Grand potential of free fermions on the honeycomb lattice at T = 1/4

The infinite honeycomb lattice has sites A and B in each cell (r₁,r₂). The bonds are A–B, A–B(−1,0), A–B(0,−1) and their translates, where a bare letter means cell 0. Spinless fermions hop with the one-particle matrix h, whose elements are −1 on every bond, with site energies −1 measured from the chemical potential. With Boltzmann's constant 1, bound W = −1/2 − T ln 2 − Ω, where Ω is the grand potential per site.

Bounds are rounded outwards (lower ones down, upper ones up), and the gaps between them come from the printed numbers.

Over h's eigenvalues ε, Ω = ⟨ε⟩/2 − T⟨ln 2cosh(ε/2T)⟩. So W is the mean of g(x) = (1/4) ln cosh(2√x) over the spectrum of x = h². As a sum of T ln(1 + x/ν²) over Matsubara frequencies ν, g has derivatives of alternating sign. The largest absolute row sum of h is 4, so x ≤ 16.

Summing the squares in a row of hᵏ gives the diagonal of h²ᵏ.
h²: 4×1² = 4; h⁴: 4² + 3×2² + 6×1² = 34; h⁶: 10² + 3×8² + 6×3² + 3×2² + 6×1² = 364; h⁸: 34² + 3×24² + 6×14² + 3×8² + 6×4² + 6×2² + 6×1² = 4378.

For k = 0, 1, …, the moments mₖ = ⟨xᵏ⟩ begin 1, 4, 34, 364, 4378, 56224, 752128, 10344352. The means of (16 − x)xᵏ begin 12, 30, 180, 1446, 13824, 147456.

A Gauss, Radau or Lobatto rule replaces the spectrum by a few weighted nodes with the same moments up to order K, fixing none, one or both ends of x's range as nodes. The others are the roots of a polynomial that is orthogonal under the weight which vanishes at those ends. The rule integrates a Hermite interpolant of g, whose remainder has one sign, so rules with a node at 0 give lower bounds and the others upper bounds.
K = 1: Lobatto gives (3/4) g(0) + (1/4) g(16), so W ≥ 0.456.
   Gauss gives g(4), so W ≤ 0.827.
K = 2: Radau gives (9/17) g(0) + (8/17) g(17/2), so W ≥ 0.604.
   Radau gives (8/9) g(5/2) + (1/9) g(16) ≈ 0.5491 + 0.2030, so W ≤ 0.753.
K = 3: Lobatto gives (7/16) g(0) + (1/2) g(6) + (1/16) g(16) ≈ 0 + 0.5257 + 0.1142, so W ≥ 0.639.
   Gauss, from the roots of 3x² − 38x + 50, gives 0.7409 g((19 − √211)/3) + 0.25905 g((19 + √211)/3) ≈ 0.3254 + 0.3881, so W ≤ 0.714.
K = 4: Radau, from the roots of 25x² − 428x + 1363, gives (501/1363) g(0) + 0.4794 g(4.229) + 0.1530 g(12.89) ≈ 0 + 0.410 + 0.248, so W ≥ 0.658.
   Radau, from the roots of 35x² − 332x + 305, gives 0.64299 g(1.0307) + 0.31476 g(8.4551) + (167/3953) g(16) ≈ 0.218 + 0.403 + 0.077, so W ≤ 0.698.
K = 5: Lobatto, from the roots of 305x² − 4290x + 11039, gives 0.3322 g(0) + 0.4503 g(3.390) + 0.18906 g(10.675) + 0.02843 g(16) ≈ 0 + 0.3366 + 0.2761 + 0.0519, so W ≥ 0.664.
   Gauss, from the roots of 167x³ − 3418x² + 16185x − 9316, gives 0.5427 g(0.6663) + 0.3462 g(6.120) + 0.1111 g(13.68) ≈ 0.133 + 0.368 + 0.186, so W ≤ 0.687.
K = 6: Radau, from the roots of 4658x³ − 117757x² + 835290x − 1482259, gives 0.3031 g(0) + 0.40312 g(2.679) + 0.21371 g(8.311) + 0.080036 g(14.29) ≈ 0 + 0.260 + 0.271 + 0.137, so W ≥ 0.668.
   Radau, from the roots of 9778x³ − 168737x² + 649890x − 271919, gives 0.48043 g(0.4755) + 0.35786 g(4.938) + 0.14025 g(11.84) + 0.021457 g(16) ≈ 0.090 + 0.336 + 0.217 + 0.039, so W ≤ 0.682.

Gaps are relative to the last row's midpoint, W ≈ 0.674, and some odd K are skipped.
K | W ≥ | W ≤ | gap/W
6 | 0.668 | 0.682 | 2.1%
7 | 0.6706 | 0.6783 | 1.1%
8 | 0.6720 | 0.6768 | 0.71%
10 | 0.6734 | 0.6753 | 0.28%
12 | 0.67397 | 0.67466 | 0.10%
14 | 0.67416 | 0.67445 | 0.043%
16 | 0.67424 | 0.67437 | 0.019%
18 | 0.674280 | 0.674326 | 0.0068%
20 | 0.674292 | 0.674312 | 0.0030%
These rules and 20 exact moments took 0.2 s. The high-temperature series begins 2 − 34/3 + 5824/45 − 595408/315 ≈ −1770, with growing terms. Over a range of T, K = 8 gives:
T | W ≥ | W ≤
1 | 0.391355 | 0.391357
1/2 | 0.55611 | 0.55637
1/4 | 0.6720 | 0.6768
1/8 | 0.735 | 0.753
1/16 | 0.767 | 0.795

The derivatives of ½√x tanh(√x/2T) and of √x alternate too. At K = 20, the first gives the energy −1.30560 ≤ ⟨H − μN⟩ ≤ −1.30543 per site, hence for the entropy s = (⟨H − μN⟩ − Ω)/T, 0.16791 ≤ s ≤ 0.16868. The second gives −1.3264 ≤ Ω ≤ −1.3167 at T = 0.